N-representability conditions along a potential curve: starting from 6 electrons in 5 orbitals of the molecule CH₅NOS (SMILES CSON) with its C–S bond stretched to 2.05 Å

We compare three geometries.
A. The molecule CH₅NOS (SMILES CSON), with its C–S bond stretched from 1.82 to 2.05 Å. Bond lengths in Å: S–O 1.65.
B. The molecule CH₅NOS, with its C–S bond stretched from 1.82 to 2.75 Å. Bond lengths in Å: S–O 1.65.
C. The molecule CH₅NOS, with its C–S bond stretched from 1.82 to 3.85 Å. Bond lengths in Å: S–O 1.65.

We keep 6 electrons in 5 localized RHF/6-31G* orbitals, and freeze the other 36. Filled in the mean field: 1 = σ(S–O), 2 = σ(C–S), 3 = p(S). Empty: 4 = σ*(C–S), 5 = σ*(S–O).

H = Σ h_pq E_pq + ½ Σ (pq|rs)(E_pq E_rs − δ_qr E_ps), where E_pq = a_p†a_q + b_p†b_q, and a and b annihilate up and down electrons. Our bounds are for this finite model, defined by these rounded integrals, with h_pq = h_qp, (pq|rs) = (qp|rs) = (rs|pq) and all others zero. Repulsion integrals under 6 were replaced by their mean field. All energies are in millihartree. H leaves out the nuclear repulsion and the frozen electrons' energy, which change with the geometry, so only the gaps can be compared between geometries. Each integral is given at A/B/C.
h11 = −3101/−3050/−3023, h22 = −2467/−2006/−1768, h33 = −2298/−2219/−2164, h44 = −1896/−1693/−1467, h55 = −2144/−2087/−2046, h12 = −105/−71/−27, h13 = 5/4/4, h14 = 4/−12/−13, h15 = −53/−36/−25, h24 = 286/369/465, h25 = −46/−26/0, h45 = 50/27/11
(11|11) = 789/791/797, (11|22) = 318/292/276, (11|33) = 371/371/370, (11|44) = 316/276/237, (11|55) = 571/573/573, (22|22) = 542/399/326, (22|33) = 371/333/312, (22|44) = 480/384/317, (22|55) = 342/312/295, (33|33) = 475/474/474, (33|44) = 349/296/246, (33|55) = 397/397/397, (44|44) = 475/425/385, (44|55) = 333/287/244, (55|55) = 505/506/505
(12|12) = 7/7/7, (13|13) = 12/12/12, (14|14) = 10/7/0, (15|15) = 142/144/143, (23|23) = 22/17/16, (24|24) = 130/135/148, (25|25) = 15/14/14, (34|34) = 17/12/9, (35|35) = 23/24/24, (45|45) = 18/13/10
(11|12) = 19/15/9, (11|14) = 25/22/13, (11|15) = −137/−139/−142, (11|24) = −72/−87/−102, (11|25) = 19/10/0, (11|45) = −41/−24/−11, (22|14) = −20/−9/0, (22|15) = 48/40/37, (22|24) = 14/0/−25, (22|25) = 8/7/0, (33|12) = 7/7/0, (33|15) = 59/59/58, (33|24) = −87/−105/−124, (44|14) = −16/−9/0, (44|15) = 37/26/15, (44|24) = 42/56/72, (44|25) = 7/0/0, (55|12) = 9/9/6, (55|14) = 14/13/8, (55|15) = −45/−47/−46, (55|24) = −80/−97/−114, (55|45) = −16/−10/0
(12|24) = −11/−8/0, (12|25) = 9/8/9, (12|45) = −9/−8/−7, (13|35) = 15/15/15, (14|15) = −22/−14/−6, (14|25) = −7/−6/−6, (15|24) = −20/−22/−24, (15|45) = 16/10/0, (23|34) = −18/−14/−12, (25|45) = −14/−12/−11

We want one set of conditions that bounds the energy E of the lowest singlet well at all three geometries. Which are needed where? The variational 2-RDM (two-electron reduced density matrix) lower bound, or bootstrap, is a semidefinite program. Its unknowns are the one- and two-body moments (expectation values), and it minimizes ⟨H⟩ under conditions that the true state meets. The moments that it finds, the minimizer, need not be those of any state. They can be taken real, and averaged over spin rotations. We start with the sum rules ⟨N⟩ = 6, ⟨E_pq N⟩ = 6⟨E_pq⟩ and ⟨S²⟩ = 0, and with ⟨O†O⟩ ≥ 0 for every O that removes two electrons (the P condition), adds two (Q) or moves one (G). At each step we try further conditions, going on to larger ones, up to a limit, if none gains much. We shortlist them by their results, and from that list keep the cheapest that lowers the largest gap at least nine tenths as much as the best.

For orbital 1, say, α1 = a1†a1, β1 = b1†b1, α1′ = 1 − α1, n1 = E11, m1 = 2 − n1, S1 is its spin, and z1, s1 and d1 project on zero, single and double occupation. Numbers are computed in floating point unless they are called proved. Proved bounds are rounded outwards. Unproved energies and gains can be off by 1 in their last digit, as we round them so that they add up. Working uses the printed numbers, an expectation value given without working uses the unrounded moments, and a 0 may be a small number rounded.

The upper bounds come from trial states. Their main configurations are given as the number of electrons in each orbital, with their weights rounded down.
At A, the lowest singlet eigenvector is at −9798.629, with 22200 97.4%, 20220 1.6%, 02202 0.62%, 22002 0.07%, 11211 0.04%, 22020 0.02%.
At B, the lowest singlet eigenvector is at −9026.706, with 22200 91.1%, 20220 7.5%, 02202 0.59%, 21210 0.39%, 11211 0.07%, 22002 0.07%.
At C, the lowest singlet eigenvector is at −8641.309, with 22200 75.0%, 20220 20.1%, 21210 3.7%, 02202 0.48%, 00222 0.14%, 11211 0.10%.

Step 1. P, Q and G leave gaps of 0.914, 1.276 and 1.602.

We look at A. We show a few of the moments, rounded, in units of 10⁻⁵. We mostly pick ones that differ a lot from the trial state's, or that a test below depends on.
moment | meaning | trial state | minimizer
m1m2 | holes in σ(S–O) times holes in σ(C–S) | 109 | 479
m2n4 | holes in σ(C–S) times electrons in σ*(C–S) | 6778 | 6997
m2n5 | holes in σ(C–S) times electrons in σ*(S–O) | 139 | 537
n4n5 | electrons in σ*(C–S) times electrons in σ*(S–O) | 132 | 651
E51² | a pair from σ(S–O) to σ*(S–O) | −15857 | −16157
E21E54 | electrons from σ(S–O) to σ(C–S) and from σ*(C–S) to σ*(S–O) | 779 | 1554
E41E52 | electrons from σ(S–O) to σ*(C–S) and from σ(C–S) to σ*(S–O) | 593 | 3542
Against the trial state, the minimizer changes the terms of H that move no electrons by +1.04. Among the others, it saves most on moving two electrons from σ(S–O) and σ(C–S) to σ*(C–S) and σ*(S–O) (−0.67), then a pair from σ(S–O) to σ*(S–O) (−0.43), then a pair from σ(C–S) to σ*(C–S) (−0.25).
With K = n4 + n5 electrons excited, ⟨K(K − 1)⟩/⟨K⟩ would be 1 for double excitations alone. It is 1.02 in the trial state and 1.22 in the minimizer, whose excitations come in larger bunches.

To find the numbered tests, we scan thousands of simple inequalities at the minimizer, and pick a few that it breaks, favouring short ones with a large estimated gain. For contrast, we sometimes add one that it meets.

Erdahl's T1 condition is ⟨O†O + OO†⟩ ≥ 0 for any sum O of products of three annihilators. The three-body terms cancel.
(1) This tests the amplitude for moving two electrons from σ(S–O) and σ*(C–S) to σ(C–S) and σ*(S–O) with the T1 operators u = a1b4a5, v = a2a4b4 and w = a2a5b5, writing (u,v) for ⟨u†v + vu†⟩.
(u,u) = ⟨α1β4α5 + α1′β4′α5′⟩ = ⟨½ m1 − ¼ m1n4 − ¼ m1n5 + ¼ n4n5 − ⅓ S1·S4 + ⅓ S1·S5 − ⅓ S4·S5⟩ = ½(1467) − ¼(539) − ¼(2861) + ¼(651) − ⅓(−10) + ⅓(−16) − ⅓(−45) ≈ 59
(v,v) = ⟨α2α4β4 + α2′α4′β4′⟩ = ⟨½ m2 + d4 − ½ m2n4⟩ = ½(3511) + 1770 − ½(6997) = 27
(w,w) = ⟨α2α5β5 + α2′α5′β5′⟩ = ⟨½ m2 + d5 − ½ m2n5⟩ = ½(3511) + 786 − ½(537) = 2273
(u,v) = ⟨−a1†a5†a4a2⟩ = ⟨−⅙ E12E54 + ⅙ E52E14⟩ = −⅙(10) + ⅙(1) = −1.5
(u,w) = ⟨−a2†b5†b4a1⟩ = ⟨−⅓ E21E54 − ⅙ E51E24⟩ = −⅓(1554) − ⅙(−812) ≈ −383
(v,w) = ⟨a5†b5†b4a4⟩ = ⟨½ E54²⟩ = ½(606) = 303
For O = 4u − 4v + w, (O,O) = 16(59) + 16(27) + 2273 − 32(−1.5) + 8(−383) − 8(303) = −1791, which is impossible. The trial state gives 1004. Mixing in 1791/2795 ≈ 64% of the trial state would repair it, so alone it can close at most that much of the gap.

(2) X = n4 − m2, the electrons in σ(C–S) and σ*(C–S) less 2, takes integer values, so X² ≥ X.
⟨X⟩ = ⟨n4 − m2⟩ = 3626 − 3511 = 115
⟨X²⟩ = ⟨m2 + n4 + 2 z2 + 2 d4 − 2 m2n4⟩ = 3511 + 3626 + 2(1729) + 2(1770) − 2(6997) = 141
⟨½X(X − 1)⟩ = ½(141) − ½(115) = 13, so it holds. The trial state gives 56.

We look at B. The unit is now 10⁻⁴.
moment | meaning | trial state | minimizer
m1n4 | holes in σ(S–O) times electrons in σ*(C–S) | 39 | 100
m1n5 | holes in σ(S–O) times electrons in σ*(S–O) | 274 | 309
n4n5 | electrons in σ*(C–S) times electrons in σ*(S–O) | 36 | 115
E31² | a pair from σ(S–O) to p(S) | 47 | 59
E41E52 | electrons from σ(S–O) to σ*(C–S) and from σ(C–S) to σ*(S–O) | 130 | 517
Against the trial state, the minimizer changes the terms of H that move no electrons by +1.44. Among the others, it saves most on moving two electrons from σ(S–O) and σ(C–S) to σ*(C–S) and σ*(S–O) (−1.06), then a pair from σ(S–O) to σ*(S–O) (−0.60), then a pair from p(S) to σ*(S–O) (−0.35).

(3) This tests the amplitude for moving a pair from σ(S–O) to p(S) with the T1 operators u = a1b1a5 and v = a3b3a5.
(u,u) = ⟨α1β1α5 + α1′β1′α5′⟩ = ⟨½ n5 + z1 − ½ m1n5⟩ = ½(177) + 70 − ½(309) = 4
(v,v) = ⟨α3β3α5 + α3′β3′α5′⟩ = ⟨½ n5 + z3 − ½ m3n5⟩ = ½(177) + 19 − ½(60) = 77.5
(u,v) = ⟨a3†b3†b1a1⟩ = ⟨½ E31²⟩ = ½(59) = 29.5
For O = 3u − v, (O,O) = 9(4) + 77.5 − 6(29.5) = −63.5, which is impossible. The trial state gives 23.8.

We look at C.
moment | meaning | trial state | minimizer
d5 | σ*(S–O) doubly occupied | 73 | 87
m3 | holes in p(S) | 17 | 46
m1n5 | holes in σ(S–O) times electrons in σ*(S–O) | 278 | 323
n4n5 | electrons in σ*(C–S) times electrons in σ*(S–O) | 87 | 180
E41E52 | electrons from σ(S–O) to σ*(C–S) and from σ(C–S) to σ*(S–O) | 246 | 615
Against the trial state, the minimizer changes the terms of H that move no electrons by +1.39. Among the others, it saves most on moving two electrons from σ(S–O) and σ(C–S) to σ*(C–S) and σ*(S–O) (−1.35), then a pair from σ(S–O) to σ*(S–O) (−0.63), then a pair from p(S) to σ*(S–O) (−0.58).

(4) The spin of σ(C–S) can couple to σ*(S–O) only while that holds one electron, and S2·S5 is −¾ in a singlet and ¼ in a triplet. So S2·S5 ≤ ¼ s5.
⟨¼ s5 − S2·S5⟩ = ¼(12) − 6 = −3, which is impossible. The trial state gives 3.4.

(5) This tests the amplitude for moving a pair from σ(S–O) to p(S) with the T1 operators u = a1b1a5, v = a3b3a5 and w = b2a4a5.
(u,u) = ⟨α1β1α5 + α1′β1′α5′⟩ = ⟨½ n5 + z1 − ½ m1n5⟩ = ½(186) + 71 − ½(323) = 2.5
(v,v) = ⟨α3β3α5 + α3′β3′α5′⟩ = ⟨½ n5 + z3 − ½ m3n5⟩ = ½(186) + 21 − ½(68) = 80
(w,w) = ⟨β2α4α5 + β2′α4′α5′⟩ = ⟨½ m2 − ¼ m2n4 − ¼ m2n5 + ¼ n4n5 − ⅓ S2·S4 − ⅓ S2·S5 + ⅓ S4·S5⟩ = ½(4441) − ¼(8499) − ¼(148) + ¼(180) − ⅓(−286) − ⅓(6) + ⅓(−9) ≈ 194
(u,v) = ⟨a3†b3†b1a1⟩ = ⟨½ E31²⟩ = ½(61) = 30.5
(u,w) = ⟨−a4†b2†b1a1⟩ = ⟨−½ E21E41⟩ = −½(−37) = 18.5
(v,w) = ⟨−a4†b2†b3a3⟩ = ⟨−½ E23E43⟩ = −½(61) = −30.5
For O = 9u − 3v − w, (O,O) = 81(2.5) + 9(80) + 194 − 54(30.5) − 18(18.5) + 6(−30.5) = −1046.5, which is impossible. The trial state gives 282. So alone it can close at most 1046.5/1328.5 ≈ 79% of the gap.

T2 is like T1, but for products of a creator followed by two annihilators. Braces limit O to some orbitals. Three sets in braces give the orbitals for each of O's three factors. Doublet or quartet limits O to that spin. We can ask that a few orbitals have a positive reduced density matrix, with only the electron numbers and spins that the other orbitals can complete. Its higher moments are new unknowns, shared with any other condition on those orbitals.
A condition's cost is its number of Lagrange multipliers: one for an equation or inequality, and r(r + 1)/2 for each spin block with r rows, which makes 1000 for P, Q and G. Its gain is the rise in the bound when we add it and solve again.
To search for good orbitals for a type of condition, we estimate the gains of many choices at one geometry, solve with up to three of the most promising, and list the best at that geometry. Other candidates may just take the orbitals of a numbered test. In all we solve with 20 conditions, and list 12.
condition | cost | gain at A | gain at B | gain at C | largest gap
(1) alone | 1 | 0.136 | 0.012 | 0.000 | 1.602
(5) alone | 1 | 0.001 | 0.101 | 0.318 | 1.284
(5) with any coefficients | 6 | 0.001 | 0.103 | 0.320 | 1.282
density matrix of {2,5} | 15 | 0.000 | 0.000 | 0.020 | 1.582
(4) for every choice of orbitals | 20 | 0.002 | 0.015 | 0.021 | 1.581
T1 on {1,3,5} | 37 | 0.003 | 0.110 | 0.276 | 1.326
T2 on {2,5} | 39 | 0.000 | 0.000 | 0.008 | 1.594
quartet T2 on {1,2,5}†{2,5}{4,5} | 45 | 0.233 | 0.314 | 0.352 | 1.250
(3) for every choice of orbitals | 60 | 0.001 | 0.098 | 0.156 | 1.446
density matrix of {1,4,5} | 91 | 0.213 | 0.418 | 1.052 | 0.858
T2 on {1,5}†{4,5}{2,4,5} | 157 | 0.319 | 0.477 | 0.525 | 1.077
quartet T2 on {1,2,5}†{1,4,5}{2,4,5} | 171 | 0.750 | 0.980 | 1.147 | 0.455
We keep quartet T2 on {1,2,5}†{1,4,5}{2,4,5}, and the gaps become 0.164, 0.296 and 0.455.

Step 2. The largest gap is at C.
moment | meaning | trial state | minimizer
m1n4 | holes in σ(S–O) times electrons in σ*(C–S) | 84 | 276
n4n5 | electrons in σ*(C–S) times electrons in σ*(S–O) | 87 | 301
E51² | a pair from σ(S–O) to σ*(S–O) | −1604 | −1620
E53² | a pair from p(S) to σ*(S–O) | −566 | −655
E21E54 | electrons from σ(S–O) to σ(C–S) and from σ*(C–S) to σ*(S–O) | 287 | 355

(6) This tests the amplitude for moving a pair from σ(C–S) to σ*(C–S) with the T1 operators u = a1a4b4, v = a1a2b2 and w = a2a4b5.
(u,u) = ⟨α1α4β4 + α1′α4′β4′⟩ = ⟨½ m1 + d4 − ½ m1n4⟩ = 1979
(v,v) = ⟨α1α2β2 + α1′α2′β2′⟩ = ⟨1 − ½ m1 − m2 + z2 + ½ m1m2⟩ = 7622
(w,w) = ⟨α2α4β5 + α2′α4′β5′⟩ = ⟨½ m2 − ¼ m2n4 − ¼ m2n5 + ¼ n4n5 + ⅓ S2·S4 − ⅓ S2·S5 − ⅓ S4·S5⟩ = 13
(u,v) = ⟨a4†b4†b2a2⟩ = ⟨½ E42²⟩ = −3918
(u,w) = ⟨a2†b5†b4a1⟩ = ⟨⅓ E21E54 + ⅙ E51E24⟩ = 94
(v,w) = ⟨−a4†b5†b2a1⟩ = ⟨−⅓ E41E52 − ⅙ E51E42⟩ = −161
For O = 2u + v − w, (O,O) = 4(1979) + 7622 + 13 + 4(−3918) − 4(94) − 2(−161) = −175, which is impossible. The trial state gives 89.

We solve with 15 conditions, and list 7.
condition | cost | gain at A | gain at B | gain at C | largest gap
density matrix of {1,2} | 15 | 0.000 | 0.000 | 0.000 | 0.455
T1 on {1,3,5} | 37 | 0.000 | 0.017 | 0.103 | 0.352
T2 on {1,2} | 39 | 0.000 | 0.000 | 0.000 | 0.455
T1 on {1,5}{2,4}{2,4} | 39 | 0.000 | 0.013 | 0.110 | 0.345
density matrix of {2,3,4} | 91 | 0.061 | 0.076 | 0.031 | 0.424
(6) for every choice of orbitals | 120 | 0.000 | 0.000 | 0.073 | 0.382
quartet T2 on {1,2,4}†{1,4,5}{2,4,5} | 171 | 0.045 | 0.109 | 0.192 | 0.263
We keep quartet T2 on {1,2,4}†{1,4,5}{2,4,5}, and the gaps become 0.119, 0.187 and 0.263.

Step 3. The largest gap is at C.
moment | meaning | trial state | minimizer
m3 | holes in p(S) | 17 | 33
m1n5 | holes in σ(S–O) times electrons in σ*(S–O) | 278 | 292
m3n4 | holes in p(S) times electrons in σ*(C–S) | 8 | 41
E31² | a pair from σ(S–O) to p(S) | 46 | 52
E41E52 | electrons from σ(S–O) to σ*(C–S) and from σ(C–S) to σ*(S–O) | 246 | 311

(7) This tests the amplitude for moving a pair from σ(S–O) to p(S) with the T1 operators u = a1b1a5, v = a1b3a5 and w = a3b3a5.
(u,u) = ⟨α1β1α5 + α1′β1′α5′⟩ = ⟨½ n5 + z1 − ½ m1n5⟩ = ½(175) + 65 − ½(292) = 6.5
(v,v) = ⟨α1β3α5 + α1′β3′α5′⟩ = ⟨½ n5 + ¼ m1m3 − ¼ m1n5 − ¼ m3n5 − ⅓ S1·S3 + ⅓ S1·S5 − ⅓ S3·S5⟩ = ½(175) + ¼(16) − ¼(292) − ¼(50) − ⅓(−1) + ⅓(−7) − ⅓(0) = 4
(w,w) = ⟨α3β3α5 + α3′β3′α5′⟩ = ⟨½ n5 + z3 − ½ m3n5⟩ = ½(175) + 12 − ½(50) = 74.5
(u,v) = ⟨−b3†b1α1′ + b3†b1α5⟩ = ⟨−½ E31m1 + ⅓ E31n5 + ⅙ E51E35⟩ = −½(−1) + ⅓(−12) + ⅙(6) = −2.5
(u,w) = ⟨a3†b3†b1a1⟩ = ⟨½ E31²⟩ = ½(52) = 26
(v,w) = ⟨−a3†a1β3′ + a3†a1α5⟩ = ⟨−½ m3E31 + ⅙ E31n5 − ⅙ E51E35⟩ = −½(−1) + ⅙(−12) − ⅙(6) = −2.5
For O = 3u + v − w, (O,O) = 9(6.5) + 4 + 74.5 + 6(−2.5) − 6(26) − 2(−2.5) = −29, which is impossible. The trial state gives 20.8.

We solve with 11 conditions, and list 5.
condition | cost | gain at A | gain at B | gain at C | largest gap
(7) with any coefficients | 6 | 0.000 | 0.000 | 0.025 | 0.238
T1 on {2,3,4} | 37 | 0.013 | 0.024 | 0.008 | 0.255
T1 on {1,3,5} | 37 | 0.002 | 0.013 | 0.098 | 0.174
T2 on {1,2} | 39 | 0.000 | 0.000 | 0.000 | 0.263
quartet T2 on {2,4,5}†{1,4,5}{2,4,5} | 171 | 0.038 | 0.032 | 0.008 | 0.255
We keep T1 on {1,3,5}, and the gaps become 0.117, 0.174 and 0.165.

T2′ extends T2 by letting each of its two squares add its own single annihilators, on any of the same orbitals, to O.
The non-parallelity error, the largest gap less the smallest, has gone from 0.688 to 0.057. For comparison, P, Q and G would leave 0.110, 0.258 and 0.404 with all of T1 at a cost of 875, or 0.000, 0.001 and 0.002 with all of T2′ at a cost of 10455.

For the conditions that we kept, the Lagrange multipliers write H as a constant plus terms with nonnegative expectation values (a sum-of-squares certificate, too long to print). Rounding them and the trial states, checking in exact arithmetic and rounding the result outwards proves −9798.747 ≤ E(A) ≤ −9798.629, −9026.881 ≤ E(B) ≤ −9026.706 and −8641.475 ≤ E(C) ≤ −8641.308.
Evaluating the certificate in the trial state shows where the remaining gap at B is, rounded so as to add up: 0.021 in P, 0.061 in Q, 0.031 in G, 0.027 in quartet T2 on {1,2,5}†{1,4,5}{2,4,5}, 0.011 in quartet T2 on {1,2,4}†{1,4,5}{2,4,5} and 0.023 in T1 on {1,3,5}.